A bound from hypervirial identities for a linear-plus-quartic potential in three dimensions

(a) A particle in three dimensions has H = −∇² + V with V = r⁴ + r/4 (ħ²/2m = 1). E₀ is its lowest energy. Bound E₀ from below using only the relations between the moments of an eigenstate.
(b) As in (a), with V = r⁴ + r/2.
(c) As in (a), with V = r⁴ + 9r.

Bounds are rounded outwards (lower ones down, upper ones up). Gaps and percentages come from the rounded numbers as printed.

(a) The ground state has no node, so work among radial states. Here ∇²ψ = ψ″ + 2ψ′/r, with weight r².

In an eigenstate the commutator of H with rⁿ⁺¹ d/dr averages to zero. Eliminating ψ′² by the equation of motion leaves E⟨rⁿ⟩ = ⟨rⁿV + rⁿ⁺¹V′/(2n + 2)⟩ − (n(n − 1)/4)⟨rⁿ⁻²⟩. A combination of these reads E⟨w⟩ = ⟨wU⟩, and if its weight w(r) is positive then E ≥ inf U.

Here
  n = 1: E⟨r⟩ = ⟨2r⁵ + 5r²/16⟩
  n = 2: E⟨r²⟩ = ⟨5r⁶/3 + 7r³/24 − 1/2⟩
  n = 3: E⟨r³⟩ = ⟨3r⁷/2 + 9r⁴/32 − 3r/2⟩
The weight w = r³ − 11r²/4 + 2r = r(r − 11/8)² + 7r/64 gives wU = 3r⁷/2 − 55r⁶/12 + 4r⁵ + 9r⁴/32 − 77r³/96 + 5r²/8 − 3r/2 + 11/8, and
  r(4r² − 11r + 8)(U − 3/2) = 6r⁷ − 55r⁶/3 + 16r⁵ + 9r⁴/8 − 221r³/24 + 19r² − 18r + 11/2 = (r − 2/3)²[(r − 3/2)²(6r³ + 179r²/24 + 35r/6 + 11/2) + 5r⁴/24 + 187r³/72] + 11r⁴/32 + 479r³/648 ≥ 0
so E₀ ≥ 3/2 = 1.5.

Upper bound. The mean energy of any trial state is at least E₀. The state ψ = e^(−a²r²/2) has ⟨rⁿ⁺²⟩/⟨rⁿ⟩ = (n + 3)/(2a²) and ⟨r⟩ = 2/(√π·a), and kinetic energy 3a²/2. So ⟨H⟩ = 3a²/2 + 15/(4a⁴) + 1/(2√π·a), which has a minimum near a = 1.32, and a = 4/3 gives E₀ ≤ 8/3 + 1215/1024 + 3/(8√π) < 4.065.

So 1.500 ≤ E₀ ≤ 4.065, a gap of 64% of the zero-point energy. Numerically (uncertified) E₀ ≈ 4.0195. On the same scale the lower bound misses it by 63%, and the upper by 1.1%.

(b) Here
  n = 1: E⟨r⟩ = ⟨2r⁵ + 5r²/8⟩
  n = 2: E⟨r²⟩ = ⟨5r⁶/3 + 7r³/12 − 1/2⟩
  n = 3: E⟨r³⟩ = ⟨3r⁷/2 + 9r⁴/16 − 3r/2⟩
The weight w = r³ − 12r²/5 + 3r/2 = r(r − 6/5)² + 3r/50 gives wU = 3r⁷/2 − 4r⁶ + 3r⁵ + 9r⁴/16 − 7r³/5 + 15r²/16 − 3r/2 + 6/5, and
  r(10r² − 24r + 15)(U − 7/4) = 15r⁷ − 40r⁶ + 30r⁵ + 45r⁴/8 − 63r³/2 + 411r²/8 − 165r/4 + 12 = (r − 3/4)²[r(r − 1)²(15r² + 25r/2 + 85/16) + (105/16)(r − 5/3)² + 17r/144 + 149/48] + 547r³/2304 + 161r²/256 ≥ 0
so E₀ ≥ 7/4 = 1.75.

Upper bound. The state ψ = e^(−a²r²/2) has ⟨rⁿ⁺²⟩/⟨rⁿ⟩ = (n + 3)/(2a²) and ⟨r⟩ = 2/(√π·a), and kinetic energy 3a²/2. So ⟨H⟩ = 3a²/2 + 15/(4a⁴) + 1/(√π·a), which has a minimum near a = 1.33, and a = 4/3 gives E₀ ≤ 8/3 + 1215/1024 + 3/(4√π) < 4.277.

So 1.750 ≤ E₀ ≤ 4.277, a gap of 60% of the zero-point energy. Numerically (uncertified) E₀ ≈ 4.2374. On the same scale the lower bound misses it by 59%, and the upper by 0.93%.

(c) Here
  n = 1: E⟨r⟩ = ⟨2r⁵ + 45r²/4⟩
  n = 2: E⟨r²⟩ = ⟨5r⁶/3 + 21r³/2 − 1/2⟩
  n = 3: E⟨r³⟩ = ⟨3r⁷/2 + 81r⁴/8 − 3r/2⟩
The weight w = r³ − 9r²/5 + 9r/10 = r(r − 9/10)² + 9r/100 gives wU = 3r⁷/2 − 3r⁶ + 9r⁵/5 + 81r⁴/8 − 189r³/10 + 81r²/8 − 3r/2 + 9/10, and
  r(10r² − 18r + 9)(U − 41/6) = 15r⁷ − 30r⁶ + 18r⁵ + 405r⁴/4 − 772r³/3 + 897r²/4 − 153r/2 + 9 = (r − 1)²[(1521/16)(r − 4/13)² + r²(r − 1/2)²(15r + 51/4) + 7r⁴/12 + 20r³/3] + 5r⁶/3 + 2r⁵ ≥ 0
so E₀ ≥ 41/6 > 6.833.

Upper bound. The state ψ = e^(−a²r²/2) has ⟨rⁿ⁺²⟩/⟨rⁿ⟩ = (n + 3)/(2a²) and ⟨r⟩ = 2/(√π·a), and kinetic energy 3a²/2. So ⟨H⟩ = 3a²/2 + 15/(4a⁴) + 18/(√π·a), which has a minimum near a = 1.65, and a = 5/3 gives E₀ ≤ 25/6 + 243/500 + 54/(5√π) < 10.746.

So 6.833 ≤ E₀ ≤ 10.746, a gap of 36% of the zero-point energy. Numerically (uncertified) E₀ ≈ 10.7397. On the same scale the lower bound misses it by 36%, and the upper by 0.059%.